Grand potential of free fermions on the honeycomb lattice with two types of bond at T = 1/2

The infinite honeycomb lattice has sites A and B in each cell (r₁,r₂). With a bare letter meaning cell 0, the bonds of type 1 are the translates of A–B and A–B(−1,0); those of type 2 are the translates of A–B(0,−1). Spinless fermions hop with the one-particle matrix h, whose elements are −2 on type 1 and −1 on type 2, with site energies −1 measured from the chemical potential. With Boltzmann's constant 1, bound W = −1/2 − T ln 2 − Ω, where Ω is the grand potential per site.

Bounds are rounded outwards (lower ones down, upper ones up), and the gaps between them come from the printed numbers.

Over h's eigenvalues ε, Ω = ⟨ε⟩/2 − T⟨ln 2cosh(ε/2T)⟩. So W is the mean of g(x) = (1/2) ln cosh(√x) over the spectrum of x = h². As a sum of T ln(1 + x/ν²) over Matsubara frequencies ν, g has derivatives of alternating sign. The largest absolute row sum of h is 6, so x ≤ 36.

Summing the squares in a row of hᵏ gives the diagonal of h²ᵏ.
h²: 2×2² + 2×1² = 10; h⁴: 10² + 4×4² + 5×2² = 184; h⁶: 2×34² + 28² + 20² + 2×12² + 5×8² + 4×6² + 2×4² + 2×2² = 4288; h⁸: 184² + 2×120² + 2×104² + 72² + 4×64² + 5×32² + 8×16² + 4×8² + 4×4² = 113344.

For k = 0, 1, …, the moments mₖ = ⟨xᵏ⟩ begin 1, 10, 184, 4288, 113344, 3226240, 96229888, 2961872896. The means of (36 − x)xᵏ begin 26, 176, 2336, 41024, 854144, 19914752.

A Gauss, Radau or Lobatto rule replaces the spectrum by a few weighted nodes with the same moments up to order K, fixing none, one or both ends of x's range as nodes. The others are the roots of a polynomial that is orthogonal under the weight which vanishes at those ends. The rule integrates a Hermite interpolant of g, whose remainder has one sign, so rules with a node at 0 give lower bounds and the others upper bounds.
K = 1: Lobatto gives (13/18) g(0) + (5/18) g(36), so W ≥ 0.737.
   Gauss gives g(10), so W ≤ 1.236.
K = 2: Radau gives (21/46) g(0) + (25/46) g(92/5), so W ≥ 0.977.
   Radau gives (169/190) g(88/13) + (21/190) g(36) ≈ 0.8513 + 0.2933, so W ≤ 1.145.
K = 3: Lobatto gives (155/438) g(0) + 0.5835 g(146/11) + (47/750) g(36) ≈ 0 + 0.861 + 0.166, so W ≥ 1.027.
   Gauss, from the roots of 7x² − 204x + 752, gives 0.7232 g(4.329) + 0.27683 g(24.813) ≈ 0.507 + 0.594, so W ≤ 1.101.
K = 4: Radau, from the roots of 47x² − 1794x + 12856, gives (891/3214) g(0) + 0.5606 g(9.561) + 0.1622 g(28.61) ≈ 0 + 0.6730 + 0.3776, so W ≥ 1.050.
   Radau, from the roots of 155x² − 3414x + 9184, gives 0.6087 g(3.137) + 0.35039 g(18.889) + 0.04089 g(36) ≈ 0.3368 + 0.6400 + 0.1085, so W ≤ 1.086.
K = 5: Lobatto, from the roots of 287x² − 8870x + 50832, gives 0.2355 g(0) + 0.5209 g(7.599) + 0.21488 g(23.307) + 0.02870 g(36) ≈ 0 + 0.5385 + 0.4442 + 0.0762, so W ≥ 1.058.
   Gauss, from the roots of 297x³ − 13990x² + 158568x − 285056, gives 0.49866 g(2.207) + 0.39228 g(14.133) + 0.10906 g(30.76) ≈ 0.210 + 0.602 + 0.265, so W ≤ 1.077.
K = 6: Radau, from the roots of 4454x³ − 250105x² + 3916326x − 15298792, gives 0.1998 g(0) + 0.46007 g(5.8887) + 0.260595 g(18.1800) + 0.07958 g(32.08) ≈ 0 + 0.40056 + 0.46527 + 0.19779, so W ≥ 1.0636.
   Radau, from the roots of 17956x³ − 712895x² + 6659214x − 9358688, gives 0.430519 g(1.70229) + 0.4033431 g(11.59563) + 0.144947 g(26.4044) + 0.021191 g(36) ≈ 0.146929 + 0.547173 + 0.322174 + 0.056229, so W ≤ 1.0726.

Gaps are relative to the last row's midpoint, W ≈ 1.07, and some odd K are skipped.
K | W ≥ | W ≤ | gap/W
6 | 1.0636 | 1.0726 | 0.84%
7 | 1.0655 | 1.0702 | 0.44%
8 | 1.0665 | 1.0691 | 0.24%
10 | 1.06726 | 1.06798 | 0.067%
12 | 1.06748 | 1.06771 | 0.021%
14 | 1.067558 | 1.067625 | 0.0063%
16 | 1.067581 | 1.067602 | 0.0020%
18 | 1.0675879 | 1.0675945 | 0.00062%
20 | 1.0675900 | 1.0675922 | 0.00021%
These rules and 20 exact moments took 0.2 s. The high-temperature series begins 5/2 − 23/3 + 2144/45 − 17204/45 ≈ −339.8, with growing terms. Over a range of T, K = 8 gives:
T | W ≥ | W ≤
2 | 0.536741 | 0.536742
1 | 0.827526 | 0.827579
1/2 | 1.0665 | 1.0691
1/4 | 1.208 | 1.223
1/8 | 1.281 | 1.308

The derivatives of ½√x tanh(√x/2T) and of √x alternate too. At K = 20, the first gives the energy −1.845216 ≤ ⟨H − μN⟩ ≤ −1.845192 per site, hence for the entropy s = (⟨H − μN⟩ − Ω)/T, 0.137895 ≤ s ≤ 0.137948. The second gives −1.8809 ≤ Ω ≤ −1.8719 at T = 0.